Forces and potentials from energy bounds for ¹Σg⁺ and ³Σu⁺ in He₄⁶⁺ (line, R = 2 bohr)

Two electrons move in the continuum around fixed nuclei: He(1), He(2), He(3) and He(4) lie on a line in that order, with spacing R, where R = 2. In atomic units Ĥ = h₁ + h₂ + 1/r₁₂, with h = −∇²/2 − 2/r_He(1) − 2/r_He(2) − 2/r_He(3) − 2/r_He(4). Energies omit the nuclear repulsion, 3·4/2 + 2·4/4 + 4/6 ≈ 8.667. The point group is D∞h, of whose rotations about the z axis only multiples of 45° are used to sort the states. In each of the sectors ¹Σg⁺ (totally symmetric) and ³Σu⁺ (transforming like z), the levels are E₀ ≤ E₁ ≤ …, with each multiplet counted once. What does an enclosure of E₀ prove about the exact state?

Bounds are rounded outwards (lower ones and ρ down, upper ones up), and the factor 2λ + 2c − s is rounded up. Relative widths come from the printed numbers.

Certified lower bounds on the levels of h include −4.656 (1σg), −4.362 (1σu), −3.829 (2σg) and −3.752 (2σu). Their sums bound the levels of Ĥ, as the repulsion is positive. Bazley's projection, 1/r₁₂ ≥ (Q r₁₂ Q)⁻¹ with Q spanned by the pairs of 24 orbitals, restores part of it:

sector | some low configurations without repulsion | Bazley's E₀ ≥ | Bazley's E₁ ≥
¹Σg⁺ | (1σg)² −9.312, (1σu)² −8.724, 1σg 2σg −8.485 | −8.679 | −8.102
³Σu⁺ | 1σg 1σu −9.018, 1σg 2σu −8.408, 1σu 2σg −8.191 | −8.587 | −8.042

A normalized ψ of K correlated Gaussians has λ = ⟨Ĥ⟩ and r = (Ĥ − λ)ψ. Even with half its kinetic energy, h is certified to stay above −8.4. So with T the electrons' kinetic energy and any s > 0, Ĥ + c ≥ (T + s)/2 for c = 16.8 + s/2. Given ρ ≤ E₁ and μ ≥ ⟨r|(Ĥ + c)⁻¹|r⟩, the weighted Temple inequality bounds λ − E₀ by ε = μ(ρ + c)/(ρ − λ). Where Bazley's bound on E₀ is closer, ε is the distance to that. The part χ of ψ orthogonal to the exact state lies above ρ and has ⟨χ|Ĥ − E₀|χ⟩ ≤ ε, so ‖χ‖² ≤ b = ε/(ρ − λ) and ⟨χ|T|χ⟩ ≤ τ = 2ε + (2λ + 2c − s)b. By hydrogen's inequality ⟨χ|1/r|χ⟩ ≤ ‖χ‖‖∇χ‖, its 1/r₁₂ is at most √(bτ), and its Σ1/r over both electrons twice that. For an operator A ≥ 0, √⟨A⟩ obeys the triangle inequality, so the exact mean lies between the two values (√⟨ψ|A|ψ⟩ ± √⟨χ|A|χ⟩)², once the larger is divided by 1 − b. Each step is rounded outwards, with μ covering the rounding of λ, and each ± has one more unit in its last digit for the rounding of the root before it.

¹Σg⁺ has ρ = −8.102, s = 5 and c = 19.3. Some smaller bases give:

K | λ | μ | ε | b | τ | √(T in ψ) ± √τ | exact T
32 | −8.6569 | 0.00477 | 0.0221 | 0.0399 | 0.695 | 1.883 ± 0.835 | [1.0, 7.7]
64 | −8.6589 | 0.000674 | 0.0136 | 0.0245 | 0.427 | 1.883 ± 0.655 | [1.5, 6.7]
128 | −8.65923 | 5.60×10⁻⁵ | 0.00113 | 0.00203 | 0.0354 | 1.883 ± 0.190 | [2.8, 4.4]

At K = 256 (88 s), λ = −8.659250 and μ = 5.36×10⁻⁶. Rounding up, ε = 0.000108, b = 0.000108/0.557250 = 0.000194, τ = 2·0.000108 + 16.29·0.000194 = 0.00338 and √(bτ) = 0.000810.

A | mean in ψ | its root ± √(bound in χ) | exact mean | relative width
T | 3.54547 | 1.8829 ± 0.0583 | [3.32, 3.77] | 13%
1/r₁₂ | 0.50582 | 0.7112 ± 0.0286 | [0.465, 0.548] | 16%
Σ1/r_He(1) | 0.87894 | 0.9375 ± 0.0404 | [0.80, 0.96] | 18%
Σ1/r_He(2) | 2.29869 | 1.5161 ± 0.0404 | [2.17, 2.43] | 11%

³Σu⁺ has ρ = −8.042, s = 5 and c = 19.3. Some smaller bases give:

K | λ | μ | ε | b | τ | √(T in ψ) ± √τ | exact T
32 | −8.5754 | 0.00360 | 0.0116 | 0.0218 | 0.382 | 1.956 ± 0.620 | [1.7, 6.8]
64 | −8.57701 | 0.000414 | 0.00872 | 0.0163 | 0.286 | 1.956 ± 0.536 | [2.0, 6.4]
128 | −8.577180 | 3.32×10⁻⁵ | 0.000699 | 0.00131 | 0.0230 | 1.956 ± 0.153 | [3.2, 4.5]

At K = 256 (90 s), λ = −8.5771920 and μ = 3.68×10⁻⁶. Rounding up, ε = 0.0000775, b = 0.0000775/0.5351920 = 0.000145, τ = 2·0.0000775 + 16.45·0.000145 = 0.00255 and √(bτ) = 0.000609.

A | mean in ψ | its root ± √(bound in χ) | exact mean | relative width
T | 3.82524 | 1.9558 ± 0.0506 | [3.62, 4.03] | 11%
1/r₁₂ | 0.41147 | 0.6415 ± 0.0248 | [0.380, 0.445] | 16%
Σ1/r_He(1) | 0.94795 | 0.9736 ± 0.0350 | [0.88, 1.02] | 15%
Σ1/r_He(2) | 2.25553 | 1.5018 ± 0.0350 | [2.15, 2.37] | 9.8%

The total energy E is E₀ ∈ [λ − ε, λ] plus the centres' own [8.6666, 8.6667]. The virial theorem gives the force on a uniform stretch, −R dE/dR = E + ⟨T⟩:

state | E | E + ⟨T⟩ | dE/dR | the frame tends to
¹Σg⁺ | [0.0072, 0.0075] | [3.3272, 3.7775] | [−1.89, −1.66] | expand
³Σu⁺ | [0.0893, 0.0896] | [3.7093, 4.1196] | [−2.06, −1.85] | expand

The exact means are ordered (with overlapping ones in braces) as follows.
T: {¹Σg⁺, ³Σu⁺}
1/r₁₂: ³Σu⁺ < ¹Σg⁺
Σ1/r_He(1): {¹Σg⁺, ³Σu⁺}
Σ1/r_He(2): {³Σu⁺, ¹Σg⁺}